Closed-walk bounds for the Γ-matrix Kitaev model on a five-coordinated tetragonal net, K = (1, 1, 1)

Spins 3/2, each with five anticommuting Hermitian matrices Γ that square to 1, sit on an infinite five-coordinated tetragonal net. Its 3D cell has eight sites (A1 to A8), and A2(−1,0,−1) is A2 shifted by (−1,0,−1) cells. Each cell's 20 bonds form three symmetry classes:
class 1, K₁ = 1: A1–A2, A1–A2(−1,0,−1), A3–A4, A3–A4(0,−1,−1), A5–A6, A5–A6(0,0,−1), A7–A8(0,0,−1), A7–A8(1,1,0) (making chains)
class 2, K₂ = 1: A1–A7, A1–A7(−1,0,0), A2–A6, A2–A6(0,1,0), A3–A5, A3–A5(−1,0,0), A4–A8, A4–A8(0,1,0) (making chains)
class 3, K₃ = 1: A1–A3, A2–A4(1,0,0), A5–A7(0,−1,0), A6–A8 (making dimers)
A site uses a different Γ for each of its bonds in H = Σ K ΓᵢΓⱼ. Bound the ground-state energy per site, e, without assuming a flux sector.

Bounds are rounded outwards (lower ones down, upper ones up). Gaps come from the printed bounds.

Kitaev's mapping turns H into free Majorana fermions with conserved bond signs uᵢⱼ = −uⱼᵢ = ±1. For the best signs, e = −⟨|ε|⟩/2, averaged over the eigenvalues ε of Mᵢⱼ = iKuᵢⱼ. Row sums show |ε| ≤ 5. The moments μₙ = ⟨εⁿ⟩ count closed walks, and odd loops cancel against their reverses. Let w₁, w₂, w₃ be the mean product of iu around these loops, from −1 (π flux) to 1:
w₁: A1–A2–A6–A8–A4–A3, eight hexagons a cell
w₂: A1–A2–A4(1,0,0)–A3(1,0,0)–A5–A3, eight hexagons a cell
w₃: A1–A3–A5–A3(1,0,0)–A1(1,0,0)–A7, four hexagons a cell
With ΣK² = 5 at A1,
  μ₂ = 5
  μ₄ = 45
  μ₆ = 485 + 12w₁ + 12w₂ + 6w₃
  μ₈ = 5725 + 384w₁ + 384w₂ + 192w₃ + 304v
where −1 ≤ v ≤ 1 averages the 152 further loops a cell that 8 steps can trace.

Cauchy–Schwarz gives e ≥ −√μ₂/2 ≥ −1.1181. An even polynomial that touches t = |ε| from above at 3/2 and 7/2 uses more:
  53361 + 36892t² − 2192t⁴ + 64t⁶ − 84000t = (2t − 3)²(2t − 7)²(121 + 40t + 4t²) ≥ 0.
Averaging gives 84000⟨|ε|⟩ ≤ 170221 + 768w₁ + 768w₂ + 384w₃, which is at most 172141, at w₁ = 1, w₂ = 1 and w₃ = 1. So e ≥ −172141/168000 > −1.0247.

For a trial sector, take u = 1 along each bond as listed, but −1 on A1–A2, A5–A6, A1–A7, A2–A6, A3–A5(−1,0,0), A4–A8(0,1,0), A3(0,0,1)–A4(0,−1,0) and A7(0,0,1)–A8, repeated by (1,1,2), (1,0,0) and (0,1,0). Then w₁ = 1, w₂ = 1 and w₃ = 1, and this sector has μ₄ = 45 and μ₆ = 515. Hölder's inequality gives e ≤ −√(μ₂³/μ₄)/2 ≤ −0.8333, and polynomials under |ε| of degree 8 and 32 give −0.9374 and −0.9878. An uncertified band sum is −0.9919.

Any even polynomial above |ε| on [0, 5] bounds e from below once every loop is given its worst flux. A linear program picks one of each degree, and Sturm's theorem checks it. The last two columns describe the uncertified optimum, and like the gap they use the loop relations.
degree | loop types | e ≥ | with loop relations | relative gap to −0.9878 | touches at t | w₁, w₂, w₃
2 | 0 | −1.1181 | −1.1181 | 13% | 2.2 | –
4 | 0 | −1.0715 | −1.0715 | 8.5% | 2.0, 5.0 | –
6 | 3 | −1.0247 | −1.0247 | 3.7% | 1.5, 3.5 | 1, 1, 1
8 | 24 | −1.0226 | −1.0185 | 3.1% | 1.4, 3.3, 5.0 | 1, 1, 1
10 | 156 | −1.0222 | −1.0072 | 2.0% | 1.1, 2.7, 3.9 | 1, 1, 1
The 1816 loop relations at degree 10 are among the linear inequalities that follow when two loops' signs fix that of a third.

The best lower bound is the table's entry for degree 10 with loop relations, from a separate polynomial that isn't printed. So −1.0072 ≤ e ≤ −0.9878. The 0.0194 between the bounds is too wide for this energy argument to fix the sign of w₁, w₂ or w₃.